Traces of powers of H for a multi-spin Ising model in a transverse field on two triangles that share a side

Each site has a spin ½ with Pauli matrices X, Y, Z, and a string is a product of these. From symmetries and four moments of the spectrum, bound the lowest eigenvalue E₀ of
  (a) H = −Z₁Z₂Z₃ − Z₂Z₃Z₄ − 2X₁ − X₂ − X₃ − 2X₄
  (b) H = −Z₁Z₂Z₃ − Z₂Z₃Z₄ − 2X₁ − 4X₂ − 4X₃ − 2X₄

Bounds are rounded outwards (lower ones down, upper ones up). Percentages come from the rounded numbers as printed.

(a) Let τ be the trace divided by 16, which picks out the constant term. Then τ(H) = 0 and τ(H²) = 1 + 1 + 4 + 1 + 1 + 4 = 12. The commuting pairs give
  2(−Z₁Z₂Z₃)(−Z₂Z₃Z₄) = 2Z₁Z₄
  2(−Z₁Z₂Z₃)(−2X₄) = 4Z₁Z₂Z₃X₄
  2(−Z₂Z₃Z₄)(−2X₁) = 4X₁Z₂Z₃Z₄
  2(−2X₁)(−X₂) = 4X₁X₂
  2(−2X₁)(−X₃) = 4X₁X₃
  2(−2X₁)(−2X₄) = 8X₁X₄
  2(−X₂)(−X₃) = 2X₂X₃
  2(−X₂)(−2X₄) = 4X₂X₄
  2(−X₃)(−2X₄) = 4X₃X₄
so H² = 12 + 2Z₁Z₄ + 4Z₁Z₂Z₃X₄ + 4X₁Z₂Z₃Z₄ + 4X₁X₂ + 4X₁X₃ + 8X₁X₄ + 2X₂X₃ + 4X₂X₄ + 4X₃X₄. Pairing equal strings, τ(H³) = 0 and τ(H⁴) = 12² + 2² + 4² + 4² + 4² + 4² + 8² + 2² + 4² + 4² = 312.

By Samuelson's inequality, a value taken by a fraction w of a list is within √(variance·(1/w − 1)) of its mean. With w = 1/16, E₀ ≥ −√(12·15) = −6√5 ≥ −13.4165.

The string Y₁Y₂Y₃Y₄ anticommutes with every term, so −E₀ is a level of equal multiplicity, and E₀² fills at least 1/8 of the spectrum of H². For H², the variance is τ(H⁴) − τ(H²)². Here the mean is 12 and the variance is 312 − 144 = 168. So E₀² ≤ 12 + √(168·7) = 12 + 14√6, and E₀ ≥ −6.8039.

The best mixed state proportional to (H − b)² has as its energy the lower root of τ(H²)x² − τ(H³)x − τ(H²)². From 12x² − 144 = 0, E₀ ≤ −2√3 ≤ −3.4641. To do better, start from the state with X₁ = X₂ = X₃ = X₄ = 1. With c = cos θ and s = sin θ, U = exp(iθG/2) has U†PU = cP + i·sPG if P anticommutes with G. Apply U in turn for
  G = Z₂Z₃Y₄, c₁ = 24/25, s₁ = 7/25
  G = Y₁Z₂Z₃, c₂ = 24/25, s₂ = 7/25
Only products of the fixed strings have nonzero means in the starting state, so ⟨Z₁Z₂Z₃⟩ = s₂ = 7/25, ⟨Z₂Z₃Z₄⟩ = s₁ = 7/25, ⟨X₁⟩ = c₂ = 24/25, ⟨X₂⟩ = ⟨X₃⟩ = c₁c₂ = 576/625, ⟨X₄⟩ = c₁ = 24/25. This gives ⟨H⟩ = −7/25 − 7/25 − 2·(24/25) − 576/625 − 576/625 − 2·(24/25) = −6.2432.

Hence −6.8039 ≤ E₀ ≤ −6.2432, a gap of 9.0% of the trial energy's depth below the spectrum's mean (at 0). Numerically (uncertified) E₀ ≈ −6.2498, so the lower bound has 99% of the slack.

(b) Here τ(H²) = 1 + 1 + 4 + 16 + 16 + 4 = 42. The commuting pairs give
  2(−Z₁Z₂Z₃)(−Z₂Z₃Z₄) = 2Z₁Z₄
  2(−Z₁Z₂Z₃)(−2X₄) = 4Z₁Z₂Z₃X₄
  2(−Z₂Z₃Z₄)(−2X₁) = 4X₁Z₂Z₃Z₄
  2(−2X₁)(−4X₂) = 16X₁X₂
  2(−2X₁)(−4X₃) = 16X₁X₃
  2(−2X₁)(−2X₄) = 8X₁X₄
  2(−4X₂)(−4X₃) = 32X₂X₃
  2(−4X₂)(−2X₄) = 16X₂X₄
  2(−4X₃)(−2X₄) = 16X₃X₄
so H² = 42 + 2Z₁Z₄ + 4Z₁Z₂Z₃X₄ + 4X₁Z₂Z₃Z₄ + 16X₁X₂ + 16X₁X₃ + 8X₁X₄ + 32X₂X₃ + 16X₂X₄ + 16X₃X₄. Pairing equal strings, τ(H³) = 0 and τ(H⁴) = 42² + 2² + 4² + 4² + 16² + 16² + 8² + 32² + 16² + 16² = 3912.

With w = 1/16, E₀ ≥ −√(42·15) = −3√70 ≥ −25.0999.

The string Y₁Y₂Y₃Y₄ anticommutes with every term, so E₀² fills at least 1/8 of the spectrum of H². Here the mean is 42 and the variance is 3912 − 1764 = 2148. So E₀² ≤ 42 + √(2148·7) = 42 + 2√3759, and E₀ ≥ −12.8305.

From 42x² − 1764 = 0, E₀ ≤ −√42 ≤ −6.4807. To do better, take these blocks side by side (unnormalized, with Z = 1 on ↑):
  7|↑↑↑⟩ + 6|↑↑↓⟩ + 6|↑↓↑⟩ + 7|↑↓↓⟩ + 6|↓↑↑⟩ + 7|↓↑↓⟩ + 7|↓↓↑⟩ + 6|↓↓↓⟩ on sites 1, 2 and 3, with ⟨X₁⟩ = ⟨X₂⟩ = ⟨X₃⟩ = 84/85, ⟨Z₂Z₃⟩ = 0, ⟨Z₁Z₂Z₃⟩ = 13/85
  |↑⟩ + |↓⟩ on site 4, with ⟨X₄⟩ = 1, ⟨Z₄⟩ = 0
A term's mean is the product of its parts' means in the blocks. This gives ⟨H⟩ = −13/85 − 2·(84/85) − 4·(84/85) − 4·(84/85) − 2 = −1023/85 ≤ −12.0352.

Hence −12.8305 ≤ E₀ ≤ −12.0352, a gap of 6.6% of the trial energy's depth below the spectrum's mean (at 0). Numerically E₀ ≈ −12.1007, so the lower bound has 92% of the slack.